Stability against breakup of charges (+2, +2, −1, −1, −1) of masses (2, 1, 1, 1, 1)

Five point charges move in continuous three-dimensional space, with H = Σ pᵢ²/2mᵢ + Σᵢ<ⱼ qᵢqⱼ/rᵢⱼ and ħ = 1. Particles 1 to 5 have charges +2, +2, −1, −1, −1 and masses 2, 1, 1, 1, 1. E is the bottom of the spectrum, at zero total momentum. No exclusion principle is imposed, as if identical particles were bosons or all had different internal states. Labels such as 13 name groups of particles. Is there a bound state, and by how much?

All bounds are rounded outwards (lower ones down, upper ones up), with T and the required −V rounded up. Percentages come from the printed numbers and, except the first trial function's, are rounded down.

By the HVZ theorem the continuum starts at the lowest breakup into two fragments. A trial energy proves binding only against lower bounds on those. A fragment with no attraction counts as 0, and a pair with attraction −g/r and ν = 1/mᵢ + 1/mⱼ has −g²/(2ν). Triples are bounded below by a verified local energy (Barta) or by their pairs, and quadruples by a splitting into triples. Upper bounds come from Gaussians or from their own breakups. Rounded outwards:
13, 14, 15: g = 2, ν = 1.5, energy [−1.3334, −1.3333]
23, 24, 25: g = 2, ν = 2, energy −1
123, 124, 125: [−1.3356, −1.3333], not shown to be below its pair 13
134, 135, 145: [−1.9376, −1.9343], at least 45% below its pair 13
234, 235, 245: [−1.4776, −1.4709], at least 47% below its pair 23
1234, 1235, 1245: [−2.4477, −2.3333]
1345: [−2.1176, −2.0200]
2345: [−1.6225, −1.5377]

The breakups, up to symmetry, are:
fragments | their charges | energy
134 + 25 | 0, +1 | [−2.9376, −2.9343]
234 + 15 | 0, +1 | [−2.8110, −2.8042]
1234 + 5 | +2, −1 | [−2.4477, −2.3333]
1345 + 2 | −1, +2 | [−2.1176, −2.0200]
2345 + 1 | −1, +2 | [−1.6225, −1.5377]
123 + 45 | +3, −2 | [−1.3356, −1.3333]
345 + 12 | −3, +4 | 0
The lowest is 134 + 25.

A first trial function is exp(−Σ aᵢⱼrᵢⱼ²), with a₁₃ = a₁₄ = a₁₅ = 0.24, a₂₃ = a₂₄ = a₂₅ = 0.048 and the rest zero. Its kinetic energy is (3/2)Σaν ≈ (3/2)(3 × 0.24 × 1.5 + 3 × 0.048 × 2) ≈ 2.05. Each ⟨1/r⟩ is √(8/(πΩ)), where Ω is the pair's resistance in a network of conductances aᵢⱼ: Ω₁₂ = 8.333, Ω₁₃ = Ω₁₄ = Ω₁₅ = 3.704, Ω₂₃ = Ω₂₄ = Ω₂₅ = 9.259, Ω₃₄ = Ω₃₅ = Ω₄₅ = 6.944. The potential energy is 4 × 0.5528 − 6 × 0.8292 − 6 × 0.5244 + 3 × 0.6056 ≈ −4.09. The total, about −2.04, is 31% short of −2.9376.

Sums of such Gaussians, symmetrized and with every aᵢⱼ locally optimized as a random search adds terms, under a growing cap on their widths, give in ball arithmetic the upper bounds U. Margins are relative, and rounded down.
Gaussians | U | margin below −2.9376 | below −2.9343 (no proof) | seconds
1 | −2.59 | −11.9% | −11.8% | 0.02
4 | −2.98 | 1.44% | 1.55% | 0.08
12 | −3.08 | 4.84% | 4.96% | 0.5
35 | −3.1150 | 6.03% | 6.15% | 1.6
100 | −3.1202 | 6.21% | 6.33% | 5.7
300 | −3.1209 | 6.23% | 6.35% | 36

U first passes −2.9376 with four Gaussians. The system is bound, by at least 0.183. A separate splitting of H into triples gives E ≥ −3.953, so the binding energy is at most 1.02.

In the last trial state (⟨1/r⟩ is rounded so as to raise the energy, and ⟨r⟩ is uncertified):
pairs | qᵢqⱼ | ⟨1/r⟩ | ⟨r⟩ | ⟨r⟩ of the pair alone
12 | +4 | 0.48885 | 2.49 | –
13, 14, 15 | −2 | 0.93381 | 1.73 | 1.13
23, 24, 25 | −2 | 0.72644 | 2.09 | 1.50
34, 35, 45 | +1 | 0.58811 | 2.27 | –
Its potential energy is thus V ≤ −6.2417, and its kinetic energy is found to be T ≤ 1.1927/m₁ + 0.60730/m₂ + 0.63911/m₃ + 0.63911/m₄ + 0.63911/m₅. For other masses the same state, best dilated, gives E ≤ −V²/(4T). That proves binding if it's below each breakup whose fragments don't have opposite charges, since a 1/r tail binds any that do. For a fragment of three or more, lighter particles keep the lower bound, and ones f times as heavy at worst multiply it by f. For example:
change | T | E ≤ | those breakups ≥ | verdict
m₁ × 0.8 | 3.2701 | −2.978 | −2.938 (134 + 25) | bound
m₁ × 1.25 | 3.0018 | −3.244 | −3.422 (134 + 25) | undecided
m₂ × 0.8 | 3.2729 | −2.975 | −2.827 (134 + 25) | bound
m₂ × 1.25 | 2.9996 | −3.247 | −3.181 (13 + 245) | bound
m₃ × 0.8 | 3.2808 | −2.968 | −2.938 (134 + 25) | bound
m₃ × 1.25 | 2.9932 | −3.253 | −3.422 (134 + 25) | undecided
m₃, m₄ and m₅ × 0.8 | 3.6004 | −2.705 | −2.827 (134 + 25) | undecided
m₃, m₄ and m₅ × 1.25 | 2.7376 | −3.557 | −3.534 (134 + 25) | bound
At the original masses it's enough that −V ≥ 6.0559 > √(4 × 3.1210 × 2.9376). The repulsions add up to at most 3.720 and can only raise thresholds, so they could all be 4.9% stronger.